Three proposed lower bounds for three attracting masses, 2, 3 and 7

In the 3D continuum (ħ = 1), three particles with masses 2, 3 and 7 have
H = p₁²/4 + p₂²/6 + p₃²/14 − 1/r₁₂ − 1/r₁₃ − 2/r₂₃.
E is the bottom of the spectrum at zero total momentum.
Test these claims.
(a) With reduced masses 1.2, 14/9 and 2.1, no pair can lie below its own ground state, so E ≥ −0.6 − 7/9 − 4.2.
(b) Pair 23 has at least −4.2, and particle 1, with reduced mass 5/3, is bound best when the pair is one point, so E ≥ −4.2 − (5/3)·2²/2.
(c) Replace each −g/r by its tangent in r², −3g/(2d) + gr²/(2d³), with g/d³ = 0.3mᵢmⱼ. All six modes then have frequency √3.6, so E ≥ 3√3.6 − 1.5·(1.8^(1/3) + 4.2^(1/3) + 25.2^(1/3)).

Final and intermediate bounds are rounded outwards (lower ones down, upper ones up) unless marked otherwise, with their coefficients rounded in the safe direction. Gaps come from the printed bounds.

1. A trial state. Any state's mean energy bounds E from above. Put r₁₂ = x + y, r₁₃ = x + z, r₂₃ = y + z, with volume r₁₂r₁₃r₂₃ dx dy dz. For the weight exp(−αx − βy − γz), let Π = αβγ. In units of 1/Π³, the overlap (the integral of 1) is 2(α + β + γ)(αβ + αγ + βγ) − 4Π, and the integral of 1/r₁₂ is 2α²β² + (α + β + γ)Π. By parts, ψ = e^(−F) has ⟨p²⟩ = ⟨∇²F⟩/2. Take ψ = exp(−r₁₂/2 − r₁₃ − 2r₂₃).
ψ² has (α, β, γ) = (3, 5, 6), Π = 90 and overlap 2·14·63 − 4·90 = 1404. 1/r₁₂ gives 2·15² + 1260 = 1710, 1/r₁₃ gives 2·18² + 1260 = 1908 and 1/r₂₃ gives 2·30² + 1260 = 3060.
Then p₁² gives (1/2)·1710 + 1908 = 2763, p₂² gives (1/2)·1710 + 2·3060 = 6975 and p₃² gives 1908 + 2·3060 = 8028. The kinetic energy is (1/4)·2763 + (1/6)·6975 + (1/14)·8028 = 67947/28 and the net attraction is 1710 + 1908 + 2·3060 = 9738.
Multiplying the exponents by λ gives ⟨H⟩ ≤ 1.7285λ² − 6.9358λ. At λ ≈ 2.006, E ≤ −6.9358²/(4·1.7285) ≤ −6.957.

2. A bound that holds. Each of these momenta is conjugate to its pair's separation, and is squared using p₁ + p₂ + p₃ = 0:
k₁₂ = 0.8p₁ − p₂/5, k₁₂² = 0.8p₁² + p₂²/5 − 0.16p₃²
k₁₃ = 0.9p₁ − p₃/10, k₁₃² = 0.9p₁² − 0.09p₂² + p₃²/10
k₂₃ = 5p₂/8 − 3p₃/8, k₂₃² = −15p₁²/64 + 5p₂²/8 + 3p₃²/8
The kinetic energy is at least 0.192k₁₂² + 0.166k₁₃² + 0.228k₂₃², term by term:
p₁²: 0.8·0.192 + 0.9·0.166 − (15/64)·0.228 ≤ 1/4
p₂²: 0.2·0.192 − 0.09·0.166 + (5/8)·0.228 ≤ 1/6
p₃²: −0.16·0.192 + 0.1·0.166 + (3/8)·0.228 ≤ 1/14
As ak² − g/r ≥ −g²/(4a), E ≥ −(1/0.192 + 1/0.166 + 4/0.228)/4 ≥ −7.195.

3. The claims.
(a) comes to −5.578 (rounded down), and is false: the trial state lies at least 1.379 below it. At zero total momentum the pairs' kinetic energies add up to the total only with the weights (mᵢ + mⱼ)/12, which are 5/12, 3/4 and 5/6.
(b) comes to −7.534 (rounded down), and is sound. In Jacobi coordinates the kinetic energy has no cross term, and at fixed r₂₃ the outer part can be shared as 1 : 1 between two atoms.
(c) comes to −2.951 (rounded down), and is false: the trial state lies at least 4.006 below it. −1/r is concave in r², so its tangents lie above it, and the number is an upper bound.

Result: −7.195 ≤ E ≤ −6.957. Relative to the trial state's total binding, 6.957, the gaps are 3.4% (shared kinetic energy) and 8.3% (claim (b)).